Local-energy lower bounds in the M = 0⁺ sector of charges −2, −1, +5 with masses 2, 1, 12 in a plane

Particles 1, 2 and 3 have charges −2, −1, +5 and masses 2, 1, 12, and move in a continuous plane, with 1/r potentials. With ħ = 1,
H = p₁²/4 + p₂²/2 + p₃²/24 − 10/r₁ − 5/r₂ + 2/r₁₂,
where r₁ and r₂ are measured from particle 3 and p₃ = −p₁ − p₂.
The M = 0⁺ sector has angular momentum 0 and even parity under reflection. Its continuum starts at E∞ = −342.85714285…, the 1s energy of the pair (1, 3), whose reduced mass is 12/7. Bound the bottom E₁ of its spectrum from below without knowing any higher level, with gaps relative to the binding energy B = E∞ − E₁.

Bounds and the final range are rounded outwards (lower ends down, upper ends up). Gaps come from the printed numbers.

Barta's inequality. Take φ = exp(−S), which needn't be normalizable. Writing ψ = φf gives ⟨H⟩ = ∫ |φ|² Σᵢ|∇ᵢf|²/(2mᵢ) + ⟨Hφ/φ⟩, so E₁ is at least the infimum of the local energy Hφ/φ = V + Σᵢ(ΔᵢS − |∇ᵢS|²)/(2mᵢ). The poles of the potential V cancel if S's slope in each distance is exactly that pair's reduced mass times its attraction, divided by ½ (in a plane), here (12/7) × 10/0.5, (12/13) × 5/0.5 and −(2/3) × 2/0.5. That gives S₀ ≈ 34.2857r₁ + 9.23077r₂ − (8/3)r₁₂ and, with θᵢ the angle at particle i,
Hφ/φ ≈ −394.3 + 45.7 cos θ₁ + 24.6 cos θ₂ − 26.4 cos θ₃.
This is least on a straight line, since a stationary triangle would need all three cosines' coefficients to share a strict sign. With particle 1, 2 or 3 in the middle it is −441.8, −399.6 or −297.6, so E₁ ≥ −442. Dropping the repulsion and p₃² gives −450, which is worse. From above, 140 Hylleraas terms give E₁ ≤ −361.255, which sets the scale B ≈ 18.40.

Cubic corrections. Take S = S₀ + P/(ℓ² + r₁² + r₂²) with ℓ = 0.06, where the cubic P leaves those slopes unchanged wherever two particles meet. Hφ/φ is concave in P, so the best P solves a convex problem. Its terms were dropped one at a time, always the one least missed on a sample of triangles. The table admits them in the reverse order, and gives the best bound so far:
term added | E₁ ≥ | gap/B
r₂(r₁² − r₁₂²) | −442 | 4.4
r₁₂² | −422 | 3.3
r₁³ | −392.4 | 1.7
r₂³ | −388.1 | 1.5
[r₁r₂(r₁ + r₂ − r₁₂) + r₁₂(r₁² + r₂²)/2] | −387.6 | 1.4
r₁₂³ | −386.4 | 1.4
r₁(r₂² − r₁₂²) | −381.9 | 1.1
r₂² | −380.7 | 1.1
r₁² | −379 | 0.96
r₁₂(r₁² − r₂²) | −378.9 | 0.96
With all the terms, ℓ = 0.01 gives −388, ℓ = 0.03 gives −381, ℓ = 0.1 gives −380.4 and ℓ = 0.3 gives −391.7.

Certificates. Clearing denominators turns Hφ/φ − E into a polynomial of degree 11, and its Bernstein coefficients are checked to be nonnegative on boxes of size and shape that cover all triangles, however large. With P's coefficients rounded, which can cost a little,
P = 0.15r₁₂² − 1.8r₂(r₁² − r₁₂²) proves E₁ ≥ −422.3;
P = 0.091r₁₂² − 2.1r₁³ − 1.6r₂(r₁² − r₁₂²) proves E₁ ≥ −393.3;
P = 0.1r₁² + 0.057r₂² + 0.055r₁₂² − 3.9r₁³ − 1.9r₂³ − 0.95r₁₂³ − 1.2r₁(r₂² − r₁₂²) − 2.6r₂(r₁² − r₁₂²) + 2.1[r₁r₂(r₁ + r₂ − r₁₂) + r₁₂(r₁² + r₂²)/2] proves E₁ ≥ −380. On a few triangles, the local energy of S₀ compares as follows with that for the last P, whose three parts use the unrounded slopes:
r₁, r₂, r₁₂ | Hφ/φ for S₀ | S's three slopes | V | terms linear in S | quadratic term | Hφ/φ
0.02, 0.04, 0.02 | −442 | 34.1, 8.79, −1.49 | −525 | 572 | −420 | −373
0.02, 0.04, 0.06 | −298 | 34.0, 9.54, −0.502 | −592 | 601 | −346 | −337
0.02, 0.1, 0.12 | −298 | 33.9, 7.39, 0.693 | −533 | 520 | −362 | −375
0.04, 0.02, 0.02 | −400 | 32.6, 9.41, −1.69 | −400.0 | 429.1 | −373.6 | −344.5
0.04, 0.06, 0.08 | −335 | 32.6, 8.81, 0.0174 | −308 | 286 | −347 | −369
0.08, 0.1, 0.02 | −442 | 32.2, 8.67, −1.88 | −75.0 | 101.8 | −383.4 | −356.6
0.1, 0.04, 0.08 | −377 | 30.1, 9.99, −0.681 | −200 | 216 | −328 | −312
0.12, 0.16, 0.2 | −347 | 30.9, 8.47, 0.399 | −105 | 89 | −323 | −339

What holds the cubic bound down at ℓ = 0.06. The dual optimum (uncertified) is a distribution over the triangles where Hφ/φ is least. Each row merges nearby triangles and shows the heaviest:
weight | r₁, r₂, r₁₂
51% | 0.030, 0.089, 0.107
18% | infinitely large, as ≈ 0 : 1.00 : 1.00 (flat)
14% | 0.0227, 0.0227, ≈ 0 (flat)
9% | infinitely large, as 1.00 : 1.00 : ≈ 0 (flat)
7% | 0.0012, 0.0676, 0.0664 (flat)
1% | 0.0397, ≈ 0, 0.0397 (flat)
< 1% | all others

Higher degrees. Take S = S₀ + P/(ℓ² + r₁² + r₂²)ⁿ, with P of degree 2n + 1 and ℓ from a coarse scan:
n | coefficients | ℓ | E₁ ≥ | gap/B | seconds
1 | 10 | 0.06 | −378.9 | 0.96 | 2
2 | 40 | 0.06 | −363.82 | 0.14 | 6
3 | 98 | 0.04 | −361.869 | 0.033 | 40
So −361.869 ≤ E₁ ≤ −361.255. The binding energy lies between 18.397 and 19.012.